Order of two Bloch levels at S in a rectangular lattice with plane group p2mm

A particle in the infinite continuum has H = −∇² + V, with

V = 0.5 C₁ − 0.3 C₂
C₁ = cos x
C₂ = cos 2x cos y

The coordinates are the phases bᵢ·r of the cell's reciprocal basis, so ∇² = ∂x² + 2∂y², with energies in units of ħ²b₁²/2m. Reciprocal vectors G = (h, j) have integer entries, and |G|² = h² + 2j².

At Bloch vector k = (1/2, 1/2), sector A is even under (x, y) → (−x, −y), and odd under (−x, y). Sector B is even under (x, −y), and odd under (−x, y). Bound their lowest levels, E_A and E_B, and Δ = E_B − E_A.

Bounds are rounded outwards (lower ones down, upper ones up). Percentages, and bounds on Δ for this V, come from the printed numbers.

Term by term, V ≥ v = −(0.5×1 + 0.3×1) = −0.8.

Sector A has symmetrized waves of kinetic energy 0.75, 2.75, 4.75, …, of which eight are needed.

function | kinetic energy t | mean square
f₁ = sin(x/2) sin(y/2) | 0.75 | 1/4
f₂ = sin(3x/2) sin(y/2) | 2.75 | 1/4
f₃ = sin(x/2) sin(3y/2) | 4.75 | 1/4
f₄ = sin(5x/2) sin(y/2) | 6.75 | 1/4
f₅ = sin(3x/2) sin(3y/2) | 6.75 | 1/4
f₆ = sin(5x/2) sin(3y/2) | 10.75 | 1/4
f₇ = sin(7x/2) sin(y/2) | 12.75 | 1/4
f₈ = sin(7x/2) sin(3y/2) | 16.75 | 1/4

C₁f₁ = −(1/2) f₁ + (1/2) f₂
C₂f₁ = (1/4) f₂ − (1/4) f₄ − (1/4) f₅ + (1/4) f₆
Vf₁ = −0.25 f₁ + 0.175 f₂ + 0.075 f₄ + 0.075 f₅ − 0.075 f₆
C₁f₂ = (1/2) f₁ + (1/2) f₄
C₂f₂ = (1/4) f₁ − (1/4) f₃ − (1/4) f₇ + (1/4) f₈
Vf₂ = 0.175 f₁ + 0.075 f₃ + 0.25 f₄ + 0.075 f₇ − 0.075 f₈

So f₁ has energy θ = 0.75 − 0.25 = 0.5, and squared couplings (after normalization) w₂ = 0.175² = 0.030625, w₄ = 0.075² = 0.005625, w₅ = 0.075² = 0.005625 and w₆ = 0.075² = 0.005625. Orthogonal to f₁ and f₂, H ≥ t + v ≥ 4.75 − 0.8 = 3.95. So E = 0.4842 is a lower bound if the Schur complement of H − E on f₁ and f₂ is nonnegative. Each other function lowers that by at most the product of its couplings over t + v − E, which leaves 1/4 × [[a, b], [b, c]], with
a = 0.0158 − 0.01125/5.4658 − 0.005625/9.4658 ≥ 0.01314
c = 2.2658 − 0.005625/3.4658 − 0.0625/5.4658 − 0.005625/11.4658 − 0.005625/15.4658 ≥ 2.25188
|b| = |0.175 − 0.01875/5.4658| ≤ 0.17157
As a > 0 and ac ≥ b², E_A ≥ 0.4842. From above, f₁ + u f₂ has energy (0.5 + 0.35 u + 2.75 u²)/(1 + u²), and u = −0.077 gives E_A ≤ 0.4865.

Sector B starts at t = 0.75, 2.75, 4.75, …, of which eight are needed.

function | t | mean square
g₁ = sin(x/2) cos(y/2) | 0.75 | 1/4
g₂ = sin(3x/2) cos(y/2) | 2.75 | 1/4
g₃ = sin(x/2) cos(3y/2) | 4.75 | 1/4
g₄ = sin(5x/2) cos(y/2) | 6.75 | 1/4
g₅ = sin(3x/2) cos(3y/2) | 6.75 | 1/4
g₆ = sin(5x/2) cos(3y/2) | 10.75 | 1/4
g₇ = sin(7x/2) cos(y/2) | 12.75 | 1/4
g₈ = sin(7x/2) cos(3y/2) | 16.75 | 1/4

C₁g₁ = −(1/2) g₁ + (1/2) g₂
C₂g₁ = −(1/4) g₂ + (1/4) g₄ − (1/4) g₅ + (1/4) g₆
Vg₁ = −0.25 g₁ + 0.325 g₂ − 0.075 g₄ + 0.075 g₅ − 0.075 g₆
C₁g₂ = (1/2) g₁ + (1/2) g₄
C₂g₂ = −(1/4) g₁ − (1/4) g₃ + (1/4) g₇ + (1/4) g₈
Vg₂ = 0.325 g₁ + 0.075 g₃ + 0.25 g₄ − 0.075 g₇ − 0.075 g₈

Here θ = 0.75 − 0.25 = 0.5, and w₂ = 0.325² = 0.105625, w₄ = 0.075² = 0.005625, w₅ = 0.075² = 0.005625 and w₆ = 0.075² = 0.005625. Keeping g₁ and g₂, with E = 0.4501 below 4.75 − 0.8:
a = 0.0499 − 0.01125/5.4999 − 0.005625/9.4999 ≥ 0.04726
c = 2.2999 − 0.005625/3.4999 − 0.0625/5.4999 − 0.005625/11.4999 − 0.005625/15.4999 ≥ 2.28607
|b| = |0.325 + 0.01875/5.4999| ≤ 0.32841
As a > 0 and ac ≥ b², E_B ≥ 0.4501. From above, g₁ + u g₂ has energy (0.5 + 0.65 u + 2.75 u²)/(1 + u²), and u = −0.14 gives E_B ≤ 0.4541.

So far −0.0364 ≤ Δ ≤ −0.0301, which already puts B lower. Now let P project on a sector's n functions of least kinetic energy, listed above or not. Ritz's upper bound ignores the rest. Schur's lower bound keeps the couplings to them, but lowers V to −0.8 among them. Aronszajn's lowers W = V + 0.8 ≥ 0 to WP(PWP)⁻¹PW, and also bounds the second level, which Temple's inequality needs.

sector | n | Ritz (upper) | Schur | Aronszajn | Temple | (upper − best lower)/splitting | time
A | 1 | 0.500 | 0.476 | 0.477 | 0.468 | 68% | 3 ms
A | 3 | 0.4865 | 0.4842 | 0.4842 | 0.4800 | 6.8% | 3 ms
A | 8 | 0.4844735 | 0.4844695 | 0.4844695 | 0.4844465 | 0.012% | 4 ms
A | 18 | 0.48446977 | 0.48446975 | 0.48446975 | 0.48446961 | 5.9×10⁻⁵% | 4 ms
B | 1 | 0.500 | 0.427 | 0.436 | 0.428 | 189% | 4 ms
B | 3 | 0.4540 | 0.4501 | 0.4503 | 0.4439 | 11% | 3 ms
B | 8 | 0.450563 | 0.450551 | 0.450551 | 0.450491 | 0.035% | 3 ms
B | 18 | 0.45055224 | 0.45055222 | 0.45055222 | 0.45055208 | 5.9×10⁻⁵% | 4 ms

Hence −0.03391755 ≤ Δ ≤ −0.03391751, and B is lower. Among all the levels at this k (uncertified), E_A is band 2 and E_B is band 1.

First-order perturbation theory gives Δ = 0, missing the splitting. Second order gives 0.5 − 0.030625/2 − 0.01125/6 − 0.005625/10 ≈ 0.48225 for A, which is provably too low, by about 6.5% of |Δ|. For B it gives 0.5 − 0.105625/2 − 0.01125/6 − 0.005625/10 ≈ 0.44475, which is provably too low, by about 17% of |Δ|.

With λV in place of V, the two unrounded second-order sums predict Δ ≈ −0.0375 λ².

λ | predicted | certified Δ
−1 | −0.0375 | [−0.0396, −0.0395]
0.25 | −0.00234 | [−0.00230, −0.00229]
0.5 | −0.00938 | [−0.00895, −0.00894]
1 | −0.0375 | [−0.0340, −0.0339]
2 | −0.150 | [−0.121, −0.120]
4 | −0.600 | [−0.388, −0.387]